Weighted cluster bounds for the spinless model with two repulsions on the zigzag ladder at n = 1/2

Spinless fermions move on an infinite one-dimensional lattice. The bonds are of three types:
  α (first neighbours): j–(j+1), with t = 1, V = 1
  β (second neighbours): j–(j+2), with t = 1, V = 1
  γ (farther pairs): j–(j+3), with t = 0, V = 0.75
Each site has six bonds.

  H = Σ_bonds [−t T_ij + V q_i q_j],

with T_ij = c†_i c_j + h.c. and q_i = n_i − ½. There are n = 1/2 fermions per site, and e is the ground-state energy per site. How well do clusters of 2 to 14 sites bound e from below?

Bounds are rounded outwards (lower ones down, upper ones up), and a tiny safety margin can shift even round values. Unless stated otherwise, gaps and percentages come from the printed numbers.

Single bonds. First write H as a sum of two-site operators h.
  α, 1 per cell: h = −T_12 + q_1 q_2. With N = 0 to 2 fermions the lowest levels are 0.25, −1.25 and 0.25.
  β, 1 per cell: the same h as α.
  γ, 1 per cell: h = 0.75 q_1 q_2. The levels are 0.1875, −0.1875 and 0.1875.
The minima add, so e ≥ −1.25 − 1.25 − 0.1875 = −2.6875.

Upper bounds come from trial states. Uncorrelated sites, filled at random, have energy 0. A Hartree–Fock state in a quadrupled cell (densities that differ by up to 0.13 on equivalent sites) gives e ≤ −0.8925. Matrix-product states of bond dimension 16, 40 and 100 give e ≤ −0.9009, −0.9034 and −0.9039. A gap is the distance from a lower bound to −0.9039, relative to the energy 0.9039 gained over the uncorrelated sites.

Anderson's clusters. Averaging a ground state over the lattice's symmetries keeps its energy and gives equivalent terms equal means. So if a cluster operator h has the same total coefficient, for each type of term, as one cell of H − μ Σ q_i, then e = ⟨h⟩, which is at least the lowest level λ of h over all sectors of particle number. Each bound has its own best μ, and a cluster's means refer to a mixture of the lowest states of h with the right density. The table gives the lower bound on e when each total is shared equally, and when the shares are optimized.
row | sites | shape | bonds | largest sector | equal weights | optimized | gap | seconds
(a) | 0 1 3 | triangle | 1α 1β 1γ | 3 | −1.6656 | −1.6656 | 84% | <0.1
(b) | 0 1 2 3 | complete graph | 3α 2β 1γ | 6 | −1.3369 | −1.2501 | 38% | <0.1
(c) | 0 1 2 3 4 | seven triangles | 4α 3β 2γ | 10 | −1.1100 | −1.0649 | 18% | <0.1
(d) | 0 1 2 3 4 5 | ten triangles | 5α 4β 3γ | 20 | −1.1072 | −1.0133 | 12% | 0.1
(e) | 0 1 2 3 4 5 6 | 13 triangles | 6α 5β 4γ | 35 | −1.0315 | −0.9855 | 9.0% | 0.2
(f) | 0 1 2 3 4 5 6 7 | 16 triangles | 7α 6β 5γ | 70 | −1.0581 | −0.9792 | 8.3% | 0.3
(g) | 0 1 2 3 4 5 6 7 8 | 19 triangles | 8α 7β 6γ | 126 | −1.0117 | −0.9620 | 6.4% | 0.4
(h) | 0 1 2 3 4 5 6 7 8 9 | 22 triangles | 9α 8β 7γ | 252 | −0.9984 | −0.9422 | 4.2% | 0.6
(i) | 0 1 2 3 4 5 6 7 8 9 10 11 | 28 triangles | 11α 10β 9γ | 924 | −0.9915 | −0.9354 | 3.5% | 2
(j) | 0 1 2 3 4 5 6 7 8 9 10 11 12 13 | 34 triangles | 13α 12β 11γ | 3432 | −0.9749 | −0.9262 | 2.5% | 8
With equal weights (f) loses to some smaller cluster. Optimized, (g) with 9 sites beats every equal-weight row.

Number the sites as listed, from 1. Row (b) has bonds α 12 23 34, β 13 24, γ 14. Its optimized weights, at μ = 0, round to
  h = −(T_12 + T_34)/2 − (T_13 + T_24)/2 + 0.88(q_1 q_2 + q_3 q_4)/2 + 0.12 q_2 q_3 + (q_1 q_3 + q_2 q_4)/2 + 0.75 q_1 q_4.
With 0, 1, 2, … fermions the lowest levels are about 0.69, −1.01, −1.250, −1.01, 0.69. The proved minimum gives e ≥ −1.2501.

Row (c) has bonds α 12 23 34 45, β 13 24 35, γ 14 25. Its optimized weights, at μ = −0.22, round to
  h = −0.4(T_12 + T_45)/2 − 0.6(T_23 + T_34)/2 − 0.69(T_13 + T_35)/2 − 0.31 T_24 + 0.25(q_1 q_2 + q_4 q_5)/2 + 0.75(q_2 q_3 + q_3 q_4)/2 + 0.71(q_1 q_3 + q_3 q_5)/2 + 0.29 q_2 q_4 + 0.75(q_1 q_4 + q_2 q_5)/2 + 0.24(q_1 + q_5)/2 + 0.06(q_2 + q_4)/2 − 0.08 q_3.
The levels are about 0.58, −0.89, −1.067, −1.065, −0.34, 0.80. The proved minimum gives e ≥ −1.0670. A separate certificate, not shown, has less rounded coefficients, and its own minimum over all particle numbers gives −1.0649.

Row (d) has bonds α 12 23 34 45 56, β 13 24 35 46, γ 14 25 36. Its optimized weights, at μ = 0.29, round to
  h = −0.25(T_12 + T_56)/2 − 0.48(T_23 + T_45)/2 − 0.27 T_34 − 0.46(T_13 + T_46)/2 − 0.54(T_24 + T_35)/2 + 0.09(q_1 q_2 + q_5 q_6)/2 + 0.34(q_2 q_3 + q_4 q_5)/2 + 0.57 q_3 q_4 + 0.4(q_1 q_3 + q_4 q_6)/2 + 0.6(q_2 q_4 + q_3 q_5)/2 + 0.76(q_1 q_4 + q_3 q_6)/2 − 0.01 q_2 q_5 − 0.11(q_1 + q_6)/2 + 0.04(q_2 + q_5)/2 − 0.22(q_3 + q_4)/2.
The levels are about 0.83, −0.64, −1.011, −1.014, −1.012, −0.50, 0.54. The proved minimum gives e ≥ −1.0141. A separate certificate with less rounded coefficients gives −1.0133.

Row (g) has bonds α 12 23 34 45 56 67 78 89, β 13 24 35 46 57 68 79, γ 14 25 36 47 58 69. In its certificate, at μ = 0.51, h is the sum over rows of the coefficient times the average of the operators.
operators | equal share | mean at equal shares (uncertified) | optimized coefficient, rounded
T_ij on α bonds, total −1:
  T_12, T_89 | 1/4 | 0.45 | −0.12
  T_23, T_78 | 1/4 | 0.38 | −0.14
  T_34, T_67 | 1/4 | 0.19 | −0.36
  T_45, T_56 | 1/4 | 0.18 | −0.38
T_ij on β bonds, total −1:
  T_13, T_79 | 2/7 | 0.61 | −0.15
  T_24, T_68 | 2/7 | 0.58 | −0.28
  T_35, T_57 | 2/7 | 0.52 | −0.34
  T_46 | 1/7 | 0.53 | −0.23
q_i q_j on α bonds, total 1:
  q_1 q_2, q_8 q_9 | 1/4 | −0.06 | 0.07
  q_2 q_3, q_7 q_8 | 1/4 | −0.03 | 0.12
  q_3 q_4, q_6 q_7 | 1/4 | −0.01 | 0.39
  q_4 q_5, q_5 q_6 | 1/4 | −0.003 | 0.42
q_i q_j on β bonds, total 1:
  q_1 q_3, q_7 q_9 | 2/7 | −0.11 | 0.12
  q_2 q_4, q_6 q_8 | 2/7 | −0.10 | 0.24
  q_3 q_5, q_5 q_7 | 2/7 | −0.10 | 0.39
  q_4 q_6 | 1/7 | −0.09 | 0.25
q_i q_j on γ bonds, total 0.75:
  q_1 q_4, q_6 q_9 | 1/3 | −0.02 | 0.28
  q_2 q_5, q_5 q_8 | 1/3 | −0.05 | 0.13
  q_3 q_6, q_4 q_7 | 1/3 | −0.02 | 0.34
q_i, total −0.51:
  q_1, q_9 | 2/9 | 0.06 | −0.02
  q_2, q_8 | 2/9 | −0.05 | −0.09
  q_3, q_7 | 2/9 | −0.12 | −0.17
  q_4, q_6 | 2/9 | 0.03 | −0.13
  q_5 | 1/9 | 0.16 | −0.1
The levels are about 0.94, −0.20, −0.68, −0.86, −0.962, −0.962, −0.939, −0.79, −0.36, 0.43. The proved minimum gives e ≥ −0.9625. A separate certificate with less rounded coefficients gives −0.9620. Equal weights let ⟨q_5⟩ exceed ⟨q_3⟩ by 0.28, and the optimum brings both to about 0.00.

Reweighting (g) gains 0.0497, or 46% of its gap at equal weights. By the unrounded bounds of separate runs, reweighting only T_ij gives 79% of that gain, only q_i q_j gives 50% and only q_i gives 30%. Reweighting all but T_ij gives 65%, all but q_i q_j gives 91% and all but q_i gives 90%.

The gap 0.0581 of (g) splits among the terms of H by the difference of their uncertified means:
term | coefficient per site | mean in the bound | in the best trial state | part of the gap
T_ij on α bonds | −1 | 0.2759 | 0.3052 | −0.029
T_ij on β bonds | −1 | 0.5522 | 0.4793 | 0.073
q_i q_j on α bonds | 1 | −0.0205 | −0.0266 | −0.006
q_i q_j on β bonds | 1 | −0.0944 | −0.0762 | 0.018
q_i q_j on γ bonds | 0.75 | −0.0253 | −0.0223 | 0.002

Result: −0.9262 ≤ e ≤ −0.9039, a gap of 2.5%. The lower bound comes from row (j), by a separate certificate that is not shown. The best mean-field energy found, −0.8925, is too high by 0.0114 to 0.0337.